Forces and potentials from energy bounds for ¹A₁, ³A₁ and ³E₁ in BeH₆⁸⁺ (pentagonal bipyramid, R = 1.5 bohr)

Two electrons move in the continuum around fixed nuclei: Be and H(1) are the poles of a pentagonal bipyramid with every edge R, and H(2), H(3), H(4), H(5) and H(6) go round its equator, where R = 1.5. In atomic units Ĥ = h₁ + h₂ + 1/r₁₂, with h = −∇²/2 − 4/r_Be − 1/r_H(1) − 1/r_H(2) − 1/r_H(3) − 1/r_H(4) − 1/r_H(5) − 1/r_H(6). Energies omit the nuclear repulsion, 10·1/1.5 + 5·4/1.5 + 4/1.5772 + 5·1/2.4271 ≈ 24.596. The point group is C5v, with Be at (0, 0, 0.55), H(1) at (0, 0, −1.03) and H(2) at (1.28, 0, −0.24) and the others placed by symmetry. In each of the sectors ¹A₁ (totally symmetric), ³A₁ and ³E₁ (transforming like x), the levels are E₀ ≤ E₁ ≤ …, with each multiplet counted once. What does an enclosure of E₀ prove about the exact state?

Bounds are rounded outwards (lower ones and ρ down, upper ones up), and the factor 2λ + 2c − s is rounded up. Relative widths come from the printed numbers.

Certified lower bounds on the levels of h include −11.991 (1a₁), −6.864 (2a₁), −6.162 (1e₁), −5.186 (3a₁), −4.625 (4a₁), −4.400 (2e₁) and −3.498 (3e₁). Their sums bound the levels of Ĥ, as the repulsion is positive. Bazley's projection, 1/r₁₂ ≥ (Q r₁₂ Q)⁻¹ with Q spanned by the pairs of 23 orbitals, restores part of it:

sector | some low configurations without repulsion | Bazley's E₀ ≥ | Bazley's E₁ ≥
¹A₁ | (1a₁)² −23.982, 1a₁ 2a₁ −18.855, 1a₁ 3a₁ −17.177 | −21.877 | −17.899
³A₁ | 1a₁ 2a₁ −18.855, 1a₁ 3a₁ −17.177, 1a₁ 4a₁ −16.616 | −18.024 | −16.385
³E₁ | 1a₁ 1e₁ −18.153, 1a₁ 2e₁ −16.391, 1a₁ 3e₁ −15.489 | −17.293 | −15.648

A normalized ψ of K correlated Gaussians has λ = ⟨Ĥ⟩ and r = (Ĥ − λ)ψ. Even with half its kinetic energy, h is certified to stay above −24. So with T the electrons' kinetic energy and any s > 0, Ĥ + c ≥ (T + s)/2 for c = 48 + s/2. Given ρ ≤ E₁ and μ ≥ ⟨r|(Ĥ + c)⁻¹|r⟩, the weighted Temple inequality bounds λ − E₀ by ε = μ(ρ + c)/(ρ − λ). Where Bazley's bound on E₀ is closer, ε is the distance to that. The part χ of ψ orthogonal to the exact state lies above ρ and has ⟨χ|Ĥ − E₀|χ⟩ ≤ ε, so ‖χ‖² ≤ b = ε/(ρ − λ) and ⟨χ|T|χ⟩ ≤ τ = 2ε + (2λ + 2c − s)b. By hydrogen's inequality ⟨χ|1/r|χ⟩ ≤ ‖χ‖‖∇χ‖, its 1/r₁₂ is at most √(bτ), and its Σ1/r over both electrons twice that. For an operator A ≥ 0, √⟨A⟩ obeys the triangle inequality, so the exact mean lies between the two values (√⟨ψ|A|ψ⟩ ± √⟨χ|A|χ⟩)², once the larger is divided by 1 − b. Each step is rounded outwards, with μ covering the rounding of λ, and each ± has one more unit in its last digit for the rounding of the root before it. Each Σ1/r is averaged over equivalent centres.

¹A₁ has ρ = −17.899, s = 10 and c = 53. Some smaller bases give:

K | λ | μ | ε | b | τ | √(T in ψ) ± √τ | exact T
16 | −21.6538 | 0.00326 | 0.0305 | 0.00813 | 0.490 | 3.671 ± 0.701 | [8, 20]
32 | −21.65510 | 0.000436 | 0.00408 | 0.00109 | 0.0656 | 3.671 ± 0.258 | [11.6, 15.5]
64 | −21.655263 | 3.28×10⁻⁵ | 0.000307 | 8.18×10⁻⁵ | 0.00493 | 3.6706 ± 0.0704 | [12.9, 14.0]

At K = 128 (130 s), λ = −21.6552740 and μ = 3.26×10⁻⁶. Rounding up, ε = 0.0000305, b = 0.0000305/3.7562740 = 8.12×10⁻⁶, τ = 2·0.0000305 + 52.69·8.12×10⁻⁶ = 0.000489 and √(bτ) = 6.31×10⁻⁵.

A | mean in ψ | its root ± √(bound in χ) | exact mean | relative width
T | 13.47309 | 3.6706 ± 0.0223 | [13.31, 13.64] | 2.4%
1/r₁₂ | 2.163724 | 1.47096 ± 0.00796 | [2.140, 2.188] | 2.2%
Σ1/r_Be | 7.30553 | 2.7029 ± 0.0114 | [7.24, 7.37] | 1.8%
Σ1/r_H(1) | 1.30486 | 1.1423 ± 0.0114 | [1.278, 1.332] | 4.1%
Σ1/r_H(2) | 1.35302 | 1.1632 ± 0.0114 | [1.326, 1.380] | 4.0%

³A₁ has ρ = −16.385, s = 10 and c = 53. Some smaller bases give:

K | λ | μ | ε | b | τ | √(T in ψ) ± √τ | exact T
16 | −18.003 | 0.0153 | 0.021 | 0.0130 | 0.822 | 3.174 ± 0.908 | [5, 17]
32 | −18.0097 | 0.00232 | 0.0143 | 0.00881 | 0.558 | 3.175 ± 0.748 | [5.8, 15.6]
64 | −18.01065 | 0.000218 | 0.00492 | 0.00303 | 0.192 | 3.175 ± 0.440 | [7.4, 13.2]

At K = 128 (120 s), λ = −18.010730 and μ = 2.54×10⁻⁵. Rounding up, ε = 0.000573, b = 0.000573/1.625730 = 0.000353, τ = 2·0.000573 + 59.98·0.000353 = 0.0224 and √(bτ) = 0.00282.

A | mean in ψ | its root ± √(bound in χ) | exact mean | relative width
T | 10.0802 | 3.175 ± 0.151 | [9.1, 11.1] | 20%
1/r₁₂ | 0.81163 | 0.9009 ± 0.0533 | [0.71, 0.92] | 26%
Σ1/r_Be | 4.95598 | 2.2262 ± 0.0752 | [4.62, 5.30] | 14%
Σ1/r_H(1) | 1.80940 | 1.3451 ± 0.0752 | [1.61, 2.02] | 23%
Σ1/r_H(2) | 1.45385 | 1.2058 ± 0.0752 | [1.27, 1.65] | 26%

³E₁ has ρ = −15.648, s = 10 and c = 53. Some smaller bases give:

K | λ | μ | ε | b | τ | √(T in ψ) ± √τ | exact T
16 | −17.273 | 0.00696 | 0.020 | 0.0124 | 0.803 | 3.139 ± 0.898 | [5, 17]
32 | −17.2760 | 0.00106 | 0.0170 | 0.0105 | 0.680 | 3.140 ± 0.826 | [5, 16]
64 | −17.27643 | 0.000146 | 0.00335 | 0.00206 | 0.134 | 3.140 ± 0.368 | [7.6, 12.4]

At K = 128 (130 s), λ = −17.276487 and μ = 2.58×10⁻⁵. Rounding up, ε = 0.000592, b = 0.000592/1.628487 = 0.000364, τ = 2·0.000592 + 61.45·0.000364 = 0.0236 and √(bτ) = 0.00294.

A | mean in ψ | its root ± √(bound in χ) | exact mean | relative width
T | 9.8595 | 3.140 ± 0.155 | [8.9, 10.9] | 20%
1/r₁₂ | 0.83283 | 0.9126 ± 0.0544 | [0.73, 0.94] | 25%
Σ1/r_Be | 4.84400 | 2.2009 ± 0.0768 | [4.51, 5.19] | 14%
Σ1/r_H(1) | 1.34009 | 1.1576 ± 0.0768 | [1.16, 1.53] | 28%
Σ1/r_H(2) | 1.45055 | 1.2044 ± 0.0768 | [1.27, 1.65] | 26%

The total energy E is E₀ ∈ [λ − ε, λ] plus the centres' own [24.5962, 24.5963]. The virial theorem gives the force on a uniform stretch, −R dE/dR = E + ⟨T⟩:

state | E | E + ⟨T⟩ | dE/dR | the frame tends to
¹A₁ | [2.9408, 2.9411] | [16.2508, 16.5811] | [−11.06, −10.83] | expand
³A₁ | [6.5848, 6.5856] | [15.6848, 17.6856] | [−11.8, −10.4] | expand
³E₁ | [7.3191, 7.3199] | [16.2191, 18.2199] | [−12.2, −10.8] | expand

The exact means are ordered (with overlapping ones in braces) as follows.
T: {³E₁, ³A₁} < ¹A₁
1/r₁₂: {³A₁, ³E₁} < ¹A₁
Σ1/r_Be: {³E₁, ³A₁} < ¹A₁
Σ1/r_H(1): {³E₁, ¹A₁} < ³A₁
Σ1/r_H(2): {³A₁, ³E₁, ¹A₁}